A moment bootstrap for the t–J model on the decorated honeycomb lattice at n = 2/5

Spin-½ electrons move on an infinite two-dimensional lattice with sites A, B, C, D and E in each cell, and the operators c are projected so that no site is doubly occupied. Each cell's bonds, with the far end's cell offset in brackets, are A–C, B–C, B–D, B–E, D–A(1,0), E–A(0,1). Coordination numbers are 3 for A and B, and 2 for C, D and E.

  H = Σ_bonds [−t T_ij + J(S_i·S_j − (1/4) n_i n_j)],

with T_ij = Σ_σ (c†_iσ c_jσ + h.c.), n_i = n_i↑ + n_i↓ and S_i the spin at i. Here t = 1 and J = 0.4. There are n = 2/5 electrons per site, or 2 per cell, and e is the ground-state energy per site. Which families of operators raise the lower bound on e most?

Bounds on e are rounded outwards (lower ones down, upper ones up). Gaps and percentages come from the rounded bounds.

For any operators O_a, the matrix ⟨O_a† O_b⟩ is positive semidefinite. The expectation values (moments) of a ground state averaged over the symmetries of H obey this. So the least energy of all symmetric moments that do, and that have the given density, is a lower bound, which a sum of squares certifies. Sites are named by position, so B10 is site B of cell (1,0). The equations of motion
  [c↑(A11), H] = −[c↑(D01) + c↑(E10) + c↑(C11)] − 0.1 [n(D01) + n(E10) + n(C11)] c↑(A11) + 0.2([S(D01) + S(E10) + S(C11)]·σ c(A11))↑ + 0.5 n(A11) [c↑(D01) + c↑(E10) + c↑(C11)] − (S(A11)·σ [c(D01) + c(E10) + c(C11)])↑,
  [c↑(C00), H] = −[c↑(A00) + c↑(B00)] − 0.1 [n(A00) + n(B00)] c↑(C00) + 0.2([S(A00) + S(B00)]·σ c(C00))↑ + 0.5 n(C00) [c↑(A00) + c↑(B00)] − (S(C00)·σ [c(A00) + c(B00)])↑
suggest which O to try, with σ the Pauli matrices.

Positive density matrices on single bonds, kept throughout, give e ≥ −0.9798. At that optimum the amplitudes g = ⟨c†_i↑ c_j↑⟩ around site A have Σg² = 3 × 0.204² ≈ 0.125, within Pauli's limit ⟨n↑⟩(1 − ⟨n↑⟩) = 0.24999 × 0.75001 ≈ 0.187. Operators are taken from windows: those of radius 0 to 4, counted in bonds, around the sites A00 C00 hold 2, 5, 9, 15 and 23 sites. Taking as O every c_i and c†_i in the largest window gives −0.8469. That optimum has Σg² = 3 × 0.1697² ≈ 0.086. The site is empty, spin up or spin down with probabilities 0.519, 0.2405 and 0.2405, and Cauchy–Schwarz limits Σg² to 0.519 × 0.2405 ≈ 0.125. With windows of radius 0, 1, 2, 3 and 4 this bound is −0.9798, −0.9070, −0.8642, −0.8530 and −0.8469.

Upper bounds come from trial states. Uncorrelated sites, filled at random, have energy −0.0192. A Fermi sea with one fixed spin direction on each site (a net spin of 0.20 per site) gives e ≤ −0.6542. Separate strips holding 17/18 of the bonds, in matrix-product states of bond dimension 120, give e ≤ −0.6666. A gap is the distance from a lower bound to −0.6666, relative to the energy −0.0192 + 0.6666 = 0.6474 gained over the uncorrelated sites.

Each round now tries every remaining family and keeps the best. One-site operators fill the window of radius 4, and the others that of radius 3, which has 14 bonds. Here a pair i, j is a bond; a triple i, j, k is any three connected sites; l is two bonds from i; ñ_i = n_i − 2/3. Adjoints and all spin components are included. The 5-site ρ is the density matrix of the sites A00 B00 C00 D00 E00. A ground state also has ⟨[H, O]⟩ = 0, which is tried for number-conserving O of low degree whose equation needs no new moments. Trials above a size limit were skipped. Each entry is the rise of the rounded lower bound, in percent of the distance 0.1803 from −0.8469 to the upper bound, and 0 stands for anything under 0.05.
family | new moments at first | round 1 | round 2 | round 3 | round 4 | round 5
{n_i, S_i, c†_i c_j} | 178 | 50.4 | 1.4 | 0.5 | 0.1 | 0
c_i c_j | 34 | 0 | 0 | 0 | 0 | 0
ñ_i c_j | 118 | 25.2 | 3.1 | 1.5 | 0.7 | kept
S_i c_j | 172 | 60.0 | kept | kept | kept | kept
S_i S_j | 49 | 0 | 0 | 0 | 0 | 0
c†_i c_j c_k | 1053 | 51.0 | not tried | not tried | not tried | not tried
ñ_i ñ_j c_k | 329 | 0 | 0.8 | 0.9 | 0.7 | not tried
c_i c_j c_k | 136 | 0 | 0 | 0 | 0 | 0
ñ_i c_l | 163 | 3.5 | 0.5 | 1.4 | 0.6 | not tried
S_i c_l | 244 | 10.1 | 4.8 | 3.8 | kept | kept
S_i S_l | 73 | 0 | 0 | 0 | 0 | 0
5-site ρ | 292 | 56.4 | 6.8 | kept | kept | kept
⟨[H, O]⟩ = 0 | 0 | no equations | no equations | 0.1 | 0.1 | 0.3
Once 5-site ρ is in, the gain from ñ_i c_l grows from 0.5% to 1.4%. Once S_i c_j is in, the gain from ñ_i ñ_j c_k grows from 0% to 0.8%. Most of what 5-site ρ offered in round 1 is also supplied by S_i c_j. Most of what {n_i, S_i, c†_i c_j} offered in round 1 is also supplied by S_i c_j.

In the ladder each row adds to those above it. The last columns are some uncertified means at one optimum. Sums and limits use their unrounded values.
added | moments | largest matrix | seconds for this solve alone | lower bound | gap | T_ij | S_i·S_j | n_i n_j | Σg² | its Cauchy–Schwarz limit
bonds only | 5 | 2 | <0.1 | −0.9798 | 48% | 0.817 | 0.000 | 0.000 | 0.125 | 0.125
c_i | 31 | 23 | <0.1 | −0.8469 | 28% | 0.679 | −0.051 | 0.068 | 0.086 | 0.125
S_i c_j | 203 | 51 | 0.1 | −0.7387 | 11% | 0.592 | −0.033 | 0.102 | 0.066 | 0.124
5-site ρ | 473 | 51 | 0.4 | −0.7265 | 9.3% | 0.586 | −0.028 | 0.087 | 0.064 | 0.124
S_i c_l | 907 | 85 | 2 | −0.7197 | 8.2% | 0.577 | −0.036 | 0.088 | 0.062 | 0.125
ñ_i c_j | 1197 | 113 | 3 | −0.7184 | 8.0% | 0.575 | −0.035 | 0.092 | 0.062 | 0.125
⟨[H, O]⟩ = 0 | 1197 | 113 | 4 | −0.7179 | 7.9% | 0.575 | −0.036 | 0.092 | 0.062 | 0.125

From the bound −0.7179 after round 5, leaving out c_i costs 0.0163; S_i c_j costs 0.0099; 5-site ρ costs 0.0066; S_i c_l costs 0.0052; ñ_i c_j costs 0.0017; ⟨[H, O]⟩ = 0 costs 0.0005.

The gap 0.0513 of the best bound splits among the terms of H by the difference of their uncertified means:
term | coefficient per site | mean in the bound | in the best trial state | part of the gap
T_ij | −1.2 | 0.5748 | 0.5302 | 0.0535
S_i·S_j | 0.48 | −0.0356 | −0.0384 | −0.0013
n_i n_j | −0.12 | 0.0917 | 0.0993 | −0.0009

Result: −0.7179 ≤ e ≤ −0.6666, a gap of 7.9%. The best mean-field energy found, −0.6542, is too high by 0.0124 to 0.0637.